Spin-polarized electrons in the n = 0 Landau level at ν = 1/9 with finite-thickness Coulomb repulsion: bounds in the thermodynamic limit

Spin-polarized electrons are restricted to the n = 0 Landau level of the infinite plane, at filling ν = 1/9. In units of the magnetic length ℓ and e²/ℓ, the potential's Fourier transform is 2πf(q)/q with f = (8 + 18 q + 12 q²)/[8(1 + 2 q)³], the level's form factor is F(q) exp(−q²/4) with F = 1, and a uniform background cancels the q = 0 term. Bound e, the least energy per particle of a translation-invariant state.

Bounds are rounded outwards (lower ones down, upper ones up). Gaps come from the printed numbers.

A full level has the exchange energy −X, with X = ½∫ f F² exp(−q²/2) dq ≈ 0.200856 (rounded up), and uniform Hartree–Fock has e₀ = −νX ≈ −0.02232. Fourier components b_G of the local filling add Σ b_G² U(G)/(2ν), where U is the direct minus the exchange potential. These periodic states (the crystals are triangular), averaged over translations, bound e from above. Each shows its first shells with |b_G| > 0.002, with U at the unrounded G, and r collects the other shells and the rounding.
Stripes of wave number 0.9, G ≈ 0.90, 1.80, 2.70: e₀ + (9/2)·[2·0.109²·(−0.227) + 2·0.102²·(−0.294) + 2·0.092²·(−0.247) + r] ≤ −0.115, with r ≈ −0.005.
Electron crystal, G ≈ 0.90, 1.56, 1.80: e₀ + (9/2)·[6·0.091²·(−0.226) + 6·0.061²·(−0.301) + 6·0.050²·(−0.294) + r] ≤ −0.13650, with r ≈ −0.003015.
Two-electron bubbles, G ≈ 0.63, 1.10, 1.27: e₀ + (9/2)·[6·0.090²·(−0.051) + 6·0.057²·(−0.277) + 6·0.044²·(−0.295) + r] ≤ −0.093, with r ≈ −0.0045.
Three-electron bubbles, G ≈ 0.52, 0.90, 1.04: e₀ + (9/2)·[6·0.090²·0.122 + 6·0.057²·(−0.226) + 6·0.043²·(−0.265) + r] ≤ −0.049, with r ≈ −0.0046.

The pair projector on relative angular momentum m has the Fourier transform 4π L_m(q²) exp(−q²/2), with Laguerre's L_m. A positive-definite interaction costs at least its Hartree energy less its self-energy, which for that projector is ν − (−1)^m per particle. Pairs with even m don't occur, so their energies can be changed freely, and the others can be lowered. So add any pair energies w_m with w_m ≤ 0 for odd m and P(q) = f F² + 2q Σ w_m L_m(q²) ≥ 0 for q ≥ 0. Then e ≥ −X − (8/9) Σ_even w_m + (10/9) Σ_odd w_m.
With w₀, …, w₂ = −0.062, −0.018, 0, Σ w_m L_m(x) = −0.08 + 0.018 x, at x = q². An exact root count shows P ≥ 0, with a local minimum of 0.0025 at q ≈ 1.48. So e ≥ −0.200856 + (−8/9)·(−0.062) + (10/9)·(−0.018) ≥ −0.16575.
With w₀, …, w₈ = −0.1226, −0.0562, −0.0298, −0.0169, −0.0091, −0.0049, −0.0021, −0.0008, 0, Σ w_m L_m(x) = −0.2424 + 0.2456 x − 0.2324 x²/2! + 0.1723 x³/3! − 0.0931 x⁴/4! + 0.0343 x⁵/5! − 0.0077 x⁶/6! + 0.0008 x⁷/7!, at x = q². An exact root count shows P ≥ 0, with local minima of 9.3×10⁻⁵ at q ≈ 0.98, 0.00030 at q ≈ 1.98 and 0.017 at q ≈ 3.07. So e ≥ −0.200856 + (−8/9)·(−0.1636) + (10/9)·(−0.0788) ≥ −0.14299.

The table gives nearly the best such bound, with w_m to six places, as more m are used, so its rows are separate certificates that can beat the more coarsely rounded working above. It also describes the dual optimum (uncertified): the rings where P = 0, which carry all its structure factor, and its pairs per particle in each channel, which would be 2/9 without correlations.
m ≤ | e ≥ | gap | first rings, q | pairs, m = 1, 3, … | time
0 | −0.20086 | 56% | – | – | 90 ms
2 | −0.16498 | 25% | 1.50 | 0 | 0.4 s
4 | −0.15193 | 14% | 1.20, 2.67 | 0, 0 | 0.4 s
6 | −0.14578 | 8.1% | 1.06, 2.22, 3.60 | 0, 0, 0 | 0.3 s
8 | −0.14266 | 5.4% | 0.98, 1.97, 3.08 | 0, 0, 0, 0 | 0.2 s
12 | −0.14039 | 3.4% | 0.92, 1.73, 2.58 | 0, 0, 0, 0 | 0.3 s
20 | −0.14008 | 3.1% | 0.90, 1.66, 2.43 | 0, 0, 0, 0 | 0.8 s
32 | −0.14004 | 3.1% | 0.90, 1.64, 2.22 | 0, 0, 0, 0 | 2 s
So −0.14004 ≤ e ≤ −0.13650, with the lower bound from the row m ≤ 32, whose own certificate isn't printed. Gaps are shares of e₀ − (−0.13650) = 0.11418, and include the trial state's error.

Other fillings, with m ≤ 20:
ν | e ≥ | e ≤ | best state tried
1/6 | −0.15468 | −0.14892 | electron crystal
1/4 | −0.16863 | −0.15941 | electron crystal
1/3 | −0.17771 | −0.16521 | electron crystal
2/5 | −0.18281 | −0.16829 | electron crystal
1/2 | −0.18851 | −0.17194 | electron crystal